Three electrons in a double well, in one dimension

Three electrons (ħ = m = 1) move in the continuum on the whole line, in the potential v(x) = −6.5/cosh²(x + 1) − 6/cosh²(x − 1). They have the softened Coulomb repulsion w(r) = 0.5/√(r² + 1). E is the lowest doublet, and E′ the lowest quartet.

Bounds, including those on v, orbital energies and Onsager's cost, are rounded outwards (lower ones down, upper ones up). Tabulated gaps and the percentage recovered come from the printed numbers.

Cutting the line at ±5 with Neumann conditions can only lower E, and v ≥ −0.009 outside. With one, two or three electrons out there, their repulsion dropped and the rest bounded as below, the energy is at least −11.156 − 0.009 = −11.165, −5.769 − 2 × 0.009 = −5.787 or −3 × 0.009 = −0.027. So a lower bound for |x| < 5 holds on the whole line, up to −11.165.

Inside the cuts, orbitals 1 to 4 have energies of at least −5.769, −5.038, −3.300, −1.917. Dropping w gives E ≥ −2 × 5.769 − 5.038 = −16.576.

Onsager: w is positive definite, so the three electrons with countercharges 1.6 and 1.3 at −1 and 1 have energy ≥ 0, self-terms included. In place of their repulsion, v gains 1.6w(|x + 1|) + 1.3w(|x − 1|), at a cost of ½(3 + 1.6² + 1.3²)w(0) + 2.08w(2) ≤ 2.278. The new levels inside the cuts give E ≥ −2 × 4.726 − 4.039 − 2.278 = −15.769, recovering 82% of w's effect (about 0.987).

A preliminary trial state gives E ≤ −15.58. Bazley's inequality w ≥ P[P(w + c)⁻¹P]⁻¹P − c holds for any projection P and shift c > 0. If P keeps the orbital products with energy under the cutoff −15.58 + 3c, all others stay at or above −15.58, and a finite matrix gives the bound. Projected singly, the pairs in the orbitals (1,1,2), even or odd under exchange, would trade means for harmonic means:
pair | number | ⟨w⟩ | 1/⟨1/(w + 0.2)⟩ − 0.2
(1,1) even | 1 | 0.387 | 0.370
(1,2) odd | 1.5 | 0.335 − 0.065 ≈ 0.270 | 0.260
(1,2) even | 0.5 | 0.335 + 0.065 ≈ 0.400 | 0.383
First order is about −16.576 + 0.387 + 1.5 × 0.270 + 0.5 × 0.400 ≈ −15.584. The cutoff −14.98 keeps two doublets and gives −15.609. The best trial state's main configurations in the first eight orbitals have these uncertified weights.
orbitals | energy | in that matrix's lowest state | in the best trial state
(1,1,2) | −2 × 5.769 − 5.038 = −16.576 | 0.9999 | 0.9970
(1,2,3) | −5.769 − 5.038 − 3.300 = −14.107 | left out | 0.0019
(1,1,3) | −2 × 5.769 − 3.300 = −14.838 | left out | 0.0006
(1,1,4) | −2 × 5.769 − 1.917 = −13.455 | left out | 0.0004
all others | – | 0.0001 | 0.0001

Rayleigh–Ritz with walls at ±5 gives upper bounds, and gaps are relative to w's effect, 0.987.
c | cutoff | Neumann states | lower | upper | gap | time
0.2 | −14.98 | 2 | −15.609 | −15.581 | 2.8% | 40 ms
0.7 | −13.48 | 5 | −15.5926 | −15.5874 | 0.53% | 40 ms
1.5 | −11.08 | 17 | −15.58989 | −15.58911 | 0.079% | 40 ms
3 | −6.58 | 91 | −15.589347 | −15.589282 | 0.0066% | 60 ms
7 | 5.42 | 860 | −15.5893006 | −15.5892982 | 0.00024% | 0.41 s
With fewer states, Neumann cuts at ±2 give −15.883 inside and −14.075 outside, and walls there give −15.335. Neumann cuts at ±3 give −15.591 inside and −11.625 outside, and walls there give −15.588. Altogether −15.5893006 ≤ E ≤ −15.5892982. Even without w, the enclosures of the orbital energies would leave a gap of 1.3×10⁻⁶.

The same method encloses the other state.
state | bound without w (inside the cuts) | main orbitals and weight | lower | upper | minus E
lowest quartet | −14.107 | (1,2,3), over 99% | −13.242587 | −13.242572 | [2.3467112, 2.3467286]

Other repulsions give:
w | E | E′ − E
0.05/√(r² + 1) | [−16.47519, −16.47518] | [2.45627, 2.45629]
0.125/√(r² + 1) | [−16.32670, −16.32669] | [2.43768, 2.43771]
0.25/√(r² + 1) | [−16.07996, −16.07995] | [2.40699, 2.40702]
0.75/√(r² + 1) | [−15.10233, −15.10231] | [2.28777, 2.28781]